Sums of squares for the bond-alternating XXZ chain

Each cell n ∈ ℤ has two spins ½, with Pauli matrices (Xₙ, Yₙ, Zₙ) and (X′ₙ, Y′ₙ, Z′ₙ), and

H = Σₙ [XₙX′ₙ + YₙY′ₙ + ZₙZ′ₙ + X′ₙXₙ₊₁ + Y′ₙYₙ₊₁ + 0.5 Z′ₙZₙ₊₁].

Bound the ground-state energy per cell, e, by writing H as a constant plus squares.

Bounds are rounded outwards (lower ones down, upper ones up). Gaps come from the printed numbers.

Term by term, e ≥ −5.5. Anticommuting terms do better: (Z₁Z′₁ + X′₁X₂)² = 2, (Y₁Y′₁ + 0.5Z′₁Z₂)² = 1.25 and (X₁X′₁ + Y′₁Y₂)² = 2, so e ≥ −√2 − √1.25 − √2 ≥ −3.947.

A square A†A has a nonnegative mean, and a Pauli string's lies in [−1, 1]. Write ≃ for equality once summed over translates.
A = 6 + X₁X′₁ + 4Y₁Y′₁ + 2X′₁X₂ + 2Z′₁Z₂ has A†A = 61 + 12X₁X′₁ + 48Y₁Y′₁ − 8Z₁Z′₁ + 24X′₁X₂ − 8Y′₁Y₂ + 24Z′₁Z₂ + 4X₁X₂.
B = 12 + 3X₁X′₁ + 6Z₁Z′₁ + 2X′₁X₂ + 6Y′₁Y₂ − X₁X₂ has B†B = 230 + 68X₁X′₁ − 36Y₁Y′₁ + 144Z₁Z′₁ + 42X′₁X₂ + 144Y′₁Y₂ − 24Z′₁Z₂ − 12X₁X₂.
The summand of H is then ≃ 0.0269 A†A + 0.00844 B†B − 3.5821 + 0.10328 X₁X′₁ + 0.01264 Y₁Y′₁ − 0.00016 Z₁Z′₁ − 0.00008 X′₁X₂ − 0.00016 Y′₁Y₂ + 0.05696 Z′₁Z₂ − 0.00632 X₁X₂, so e ≥ −3.7617, after subtracting the sizes of the leftover strings.

Matrix-product states of bond dimension χ give e ≤ −3.211 (χ = 2), −3.349 (χ = 4) and −3.354 (χ = 8 to 32). From its unrounded means, the best has ⟨A†A⟩ = 5.1 and ⟨B†B⟩ = 24.5. With their weights these contribute 0.137 + 0.207 = 0.344 to its excess of about 0.408 over −3.7617, and the leftover strings the rest. The best product state found has −2.000, which puts the correlation energy at about 1.354. Gaps to −3.354 below are fractions of that.

A semidefinite program finds the best squares built from all strings, of limited length, in a window of sites (ordered 1, 1′, 2, …), with leftover terms of H bounded by their size:

most factors | most sites spanned | window | strings | e ≥ | gap | time
1 | 1 | 4 | 13 | −5.5 | 158% | 0.02 s
1 | 1 | 12 | 37 | −5.5 | 158% | 0.02 s
2 | 2 | 4 | 40 | −3.702 | 26% | 0.02 s
2 | 2 | 10 | 112 | −3.410 | 4.1% | 0.1 s
2 | 3 | 6 | 100 | −3.483 | 9.5% | 0.08 s
3 | 3 | 4 | 112 | −3.702 | 26% | 0.06 s
3 | 3 | 6 | 208 | −3.475 | 8.9% | 0.3 s
2 | 3 | 10 | 184 | −3.405 | 3.8% | 0.6 s
3 | 3 | 8 | 304 | −3.408 | 4.0% | 3 s
3 | 4 | 6 | 397 | −3.475 | 8.9% | 0.6 s
4 | 4 | 6 | 640 | −3.475 | 8.9% | 2 s

So −3.405 ≤ e ≤ −3.354. The lower bound comes from the row (2, 3, 10), by a separate certificate that is not printed. The row (2, 2, 10) falls from −3.410 to −3.460 when the squares may not use Zₙ anywhere, −3.460 without Z′ₙ, −3.433 without Xₙ, −3.433 without Yₙ, −3.433 without Y′ₙ, −3.433 without X′ₙ, −3.427 without XₙY′ₙ and −3.427 without YₙX′ₙ. Other strings, which it uses no more than these, were not tested.

uncertified mean | best row's optimum | trial state
XₙX′ₙ | −0.811 | −0.855
YₙY′ₙ | −0.811 | −0.855
ZₙZ′ₙ | −0.752 | −0.807
X′ₙXₙ₊₁ | −0.431 | −0.352
Y′ₙYₙ₊₁ | −0.431 | −0.352
Z′ₙZₙ₊₁ | −0.334 | −0.269
XₙXₙ₊₁ | 0.289 | 0.251